A moment bootstrap for the t–J model on the two-leg ladder at n = 1/2

Spin-½ electrons move on an infinite one-dimensional lattice with sites A and B in each cell, and the operators c are projected so that no site is doubly occupied. Each cell's bonds, with the far end's cell offset in brackets, are of two types:
  α (legs): A–A(1), B–B(1), with t = 1, J = 1
  β (rungs): A–B, with t = 1.5, J = 2.25
Each site has three bonds.

  H = Σ_bonds [−t T_ij + J(S_i·S_j − (1/4) n_i n_j)],

with T_ij = Σ_σ (c†_iσ c_jσ + h.c.), n_i = n_i↑ + n_i↓ and S_i the spin at i. There are n = 1/2 electrons per site, or 1 per cell, and e is the ground-state energy per site. Which families of operators raise the lower bound on e most?

Bounds on e are rounded outwards (lower ones down, upper ones up), and a tiny safety margin can shift even round values. Gaps and percentages come from the rounded bounds.

For any operators O_a, the matrix ⟨O_a† O_b⟩ is positive semidefinite. The expectation values (moments) of a ground state averaged over the symmetries of H obey this. So the least energy of all symmetric moments that do, and that have the given density, is a lower bound, which a sum of squares certifies. Sites are named by position, so B1 is site B of cell 1. The equation of motion
  [c↑(A1), H] = −[c↑(A0) + c↑(A2)] − 1.5 c↑(B1) − 0.25 [n(A0) + n(A2)] c↑(A1) + 0.5([S(A0) + S(A2)]·σ c(A1))↑ + 0.5 n(A1) [c↑(A0) + c↑(A2)] − (S(A1)·σ [c(A0) + c(A2)])↑ − 0.5625 n(B1) c↑(A1) + 1.125(S(B1)·σ c(A1))↑ + 0.75 n(A1) c↑(B1) − 1.5(S(A1)·σ c(B1))↑
suggests which O to try, with σ the Pauli matrices.

Positive density matrices on single bonds, kept throughout, give e ≥ −1.7501. At that optimum the amplitudes g = ⟨c†_i↑ c_j↑⟩ around a site have Σg² = 3 × 0.250² ≈ 0.188, about at Pauli's limit ⟨n↑⟩(1 − ⟨n↑⟩) = 0.250 × 0.750 ≈ 0.188. Operators are taken from windows: those of radius 0 to 5, counted in bonds, around the sites A0 A1 hold 2, 6, 10, 14, 18 and 22 sites. Taking as O every c_i and c†_i in the largest window gives −1.5199. That optimum has Σg² = 2 × 0.190² + 0.103² ≈ 0.083. The site is empty, spin up or spin down with probabilities 0.500, 0.250 and 0.250, and Cauchy–Schwarz limits Σg² to 0.500 × 0.250 ≈ 0.125. With windows of radius 0, 1, 2, 3 and 5 this bound is −1.7501, −1.5580, −1.5340, −1.5237 and −1.5199.

Upper bounds come from trial states. Uncorrelated sites, filled at random, have energy −17/128. A Fermi sea with one fixed spin direction on each site (hardly any net spin) gives e ≤ −0.8749. Matrix-product states of bond dimension 16, 40 and 100 give e ≤ −1.2280, −1.2345 and −1.2358. A gap is the distance from a lower bound to −1.2358, relative to the energy −17/128 + 1.2358 ≈ 1.1030 gained over the uncorrelated sites.

Each round now tries every remaining family and keeps the best. One-site operators fill the window of radius 4, and the others that of radius 3, which has 18 bonds. Here a pair i, j is a bond; l is two bonds from i; ñ_i = n_i − 2/3. Adjoints and all spin components are included. The 5-site ρ is the density matrix of the sites A0 B0 A1 B1 A2. A ground state also has ⟨[H, O]⟩ = 0, which is tried for number-conserving O of low degree whose equation needs no new moments. Each entry is the rise of the rounded lower bound, in percent of the distance 0.2841 from −1.5199 to the upper bound, and 0 stands for anything under 0.05.
family | new moments at first | round 1 | round 2 | round 3 | round 4
{n_i, S_i, c†_i c_j} | 160 | 33.7 | 0.8 | 0.1 | 0.1
c_i c_j | 46 | 0 | 0 | 0 | 0
ñ_i c_j | 112 | 14.5 | 3.2 | 1.0 | 0.3
S_i c_j | 175 | 79.0 | 7.6 | kept | kept
S_i S_j | 64 | 0 | 0 | 0 | 0
ñ_i ñ_j | 24 | 0 | 0 | 0 | 0
c†_i c_l | 124 | 0 | 0 | 0 | 0
c_i c_l | 70 | 0 | 0 | 0 | 0
S_i c_l | 258 | 2.4 | 4.4 | 2.3 | kept
5-site ρ | 467 | 81.6 | kept | kept | kept
⟨[H, O]⟩ = 0 | 0 | no equations | 0.1 | 0.1 | 0.1
Most of what S_i c_j offered in round 1 is also supplied by 5-site ρ. Most of what {n_i, S_i, c†_i c_j} offered in round 1 is also supplied by 5-site ρ.

In the ladder each row adds to those above it. The last columns are some uncertified means at one optimum. Sums and limits use their unrounded values.
added | moments | largest matrix | seconds for this solve alone | lower bound | gap | T_ij on α | S_i·S_j on α | T_ij on β | S_i·S_j on β | n_i n_j on β | Σg² | its Cauchy–Schwarz limit
bonds only | 7 | 2 | <0.1 | −1.7501 | 47% | 1.000 | 0.000 | 1.000 | 0.000 | 0.000 | 0.188 | 0.125
c_i | 27 | 22 | <0.1 | −1.5199 | 26% | 0.761 | −0.090 | 0.410 | −0.221 | 0.295 | 0.083 | 0.125
5-site ρ | 494 | 30 | 0.5 | −1.2880 | 4.7% | 0.511 | −0.064 | 0.621 | −0.133 | 0.182 | 0.057 | 0.125
S_i c_j | 634 | 58 | 1 | −1.2663 | 2.8% | 0.495 | −0.064 | 0.619 | −0.129 | 0.179 | 0.055 | 0.125
S_i c_l | 1053 | 102 | 4 | −1.2598 | 2.2% | 0.498 | −0.058 | 0.600 | −0.135 | 0.189 | 0.054 | 0.125
ñ_i c_j | 1318 | 138 | 6 | −1.2590 | 2.1% | 0.499 | −0.057 | 0.598 | −0.136 | 0.190 | 0.053 | 0.125
all the others at once | 2056 | 138 | 11 | −1.2578 | 2.0% | 0.491 | −0.058 | 0.608 | −0.135 | 0.187 | 0.053 | 0.125

From the bound −1.2590 after round 4, leaving out c_i costs 0.0195; S_i c_j costs 0.0129; 5-site ρ costs 0.0097; S_i c_l costs 0.0045; ñ_i c_j costs 0.0008.

The gap 0.0220 of the best bound splits among the terms of H by the difference of their uncertified means:
term | coefficient per site | mean in the bound | in the best trial state | part of the gap
T_ij on α bonds | −1 | 0.4911 | 0.4743 | 0.017
S_i·S_j on α bonds | 1 | −0.0576 | −0.0442 | 0.013
n_i n_j on α bonds | −0.25 | 0.1958 | 0.2018 | −0.002
T_ij on β bonds | −0.75 | 0.6076 | 0.6000 | 0.006
S_i·S_j on β bonds | 1.125 | −0.1349 | −0.1440 | −0.010
n_i n_j on β bonds | −9/32 | 0.1873 | 0.1949 | −0.002

Result: −1.2578 ≤ e ≤ −1.2358, a gap of 2.0%. The best mean-field energy found, −0.8749, is too high by 0.3609 to 0.3829.